A two-dimensional donor with Rashba coupling, in an in-plane Zeeman field

In effective atomic units, H = ½p² + 2(σ_xp_y − σ_yp_x) − 2σ_x − 1/r, with Pauli matrices σ. Enclose E, the second level with even parity under x → −x combined with σ_x, in the 2D continuum.

Bounds are rounded outwards (lower ones down, upper ones up). Gaps and percentages come from the printed numbers.

Without the attraction, H₀ has the lowest band ½p² − √((2p_y − 2)² + (2p_x)²). At its minimum the spin lies along the field, and the energy is E₀ = −2²/2 − 2 = −4. Below, a label (m, spin) stands for its normalized projection on the mirror sector, so that m = 0 with ↑ has the spinor (|↑⟩ + |↓⟩)/√2.

Giving 0.125p² to the attraction puts its second level in this sector, n = 3/2, at −(2/9)/0.25. Then the band of H₀ − 0.125p² starts at −2²/1.5 − 2 = −14/3. Together, E ≥ −5.5556.

To prove E ≥ ε, show that H − ε has at most one negative eigenvalue. For a share t of the kinetic energy, write H − ε = [t(p² + λ²)/2 − 1/r] + W. The bracket is diagonal in the Sturmians, which are Coulomb functions with the common exponent λ and ⟨1/r⟩ = 1. Its entries are tλn − 1, with n = radial nodes + |m| + ½, so only the first few are negative. If W ≥ 0, then W ≥ WP(PWP)⁻¹PW for any projector P (Aronszajn), and with P on a few Sturmians that leaves a finite matrix.

Now P takes all Sturmians with n ≤ N. The upper bound is Rayleigh–Ritz's in the same shells, with its own λ, and both are checked in interval arithmetic.
N | functions | λ | t | lower | upper | gap/binding | seconds, given λ
3/2 | 4 | 2.8 | 0.18 | −5.15 | −2.2 | 8.0 | 0.009
5/2 | 9 | 2.5 | 0.15 | −4.83 | −3.37 | 3.9 | 0.01
9/2 | 25 | 2.5 | 0.097 | −4.53 | −4.15 | 1.0 | 0.01
13/2 | 49 | 2.5 | 0.078 | −4.417 | −4.315 | 0.28 | 0.01
19/2 | 100 | 2 | 0.09 | −4.3786 | −4.3627 | 0.043 | 0.02
27/2 | 196 | 2 | 0.088 | −4.37112 | −4.37002 | 0.0030 | 0.05
39/2 | 400 | 2 | 0.088 | −4.3705650 | −4.3705506 | 3.9e-5 | 0.2
49/2 | 625 | 2 | 0.088 | −4.37055812 | −4.37055777 | 9.4e-7 | 0.5
The binding energy obeys 0.37055777 ≤ E₀ − E ≤ 0.37055812, and relative gaps use its lower end. The earlier lower bound falls short of the best upper one by 320% (shared kinetic energy).

Keeping only the lowest angular momenta, at N = 27/2 and the same λ, with t searched afresh:
max abs(m) | its weight in ψ at N = 49/2 (uncertified) | lower | upper
0 | 0.0487 | −5.8 | −2.2
1 | 0.1285 | −4.96 | −3.86
2 | 0.2666 | −4.66 | −4.16
3 | 0.2582 | −4.56 | −4.23
4 | 0.1623 | −4.48 | −4.294

The best Ritz function's moments (uncertified) are ⟨1/r⟩ ≈ 0.712, ⟨r⟩ ≈ 2.06, ⟨σ_xp_y − σ_yp_x⟩ ≈ −2.13 and ⟨σ_x⟩ ≈ 0.941.

Other levels, bounded the same way:
sector | level | lower | upper | level − E ≥ | ≤
odd mirror parity | 1 | −4.69970 | −4.69969 | −0.32915 | −0.32913
even mirror parity | 1 | −6.64102 | −6.64101 | −2.27047 | −2.27045

Varying the Zeeman field:
Zeeman field | E₀ | binding at least | at most
0 | −2 | 0.94037 | 0.94038
1 | −3 | 0.47189 | 0.47190
2 | −4 | 0.37055 | 0.37056
4 | −6 | 0.30629 | 0.30638
8 | −10 | 0.26835 | 0.26863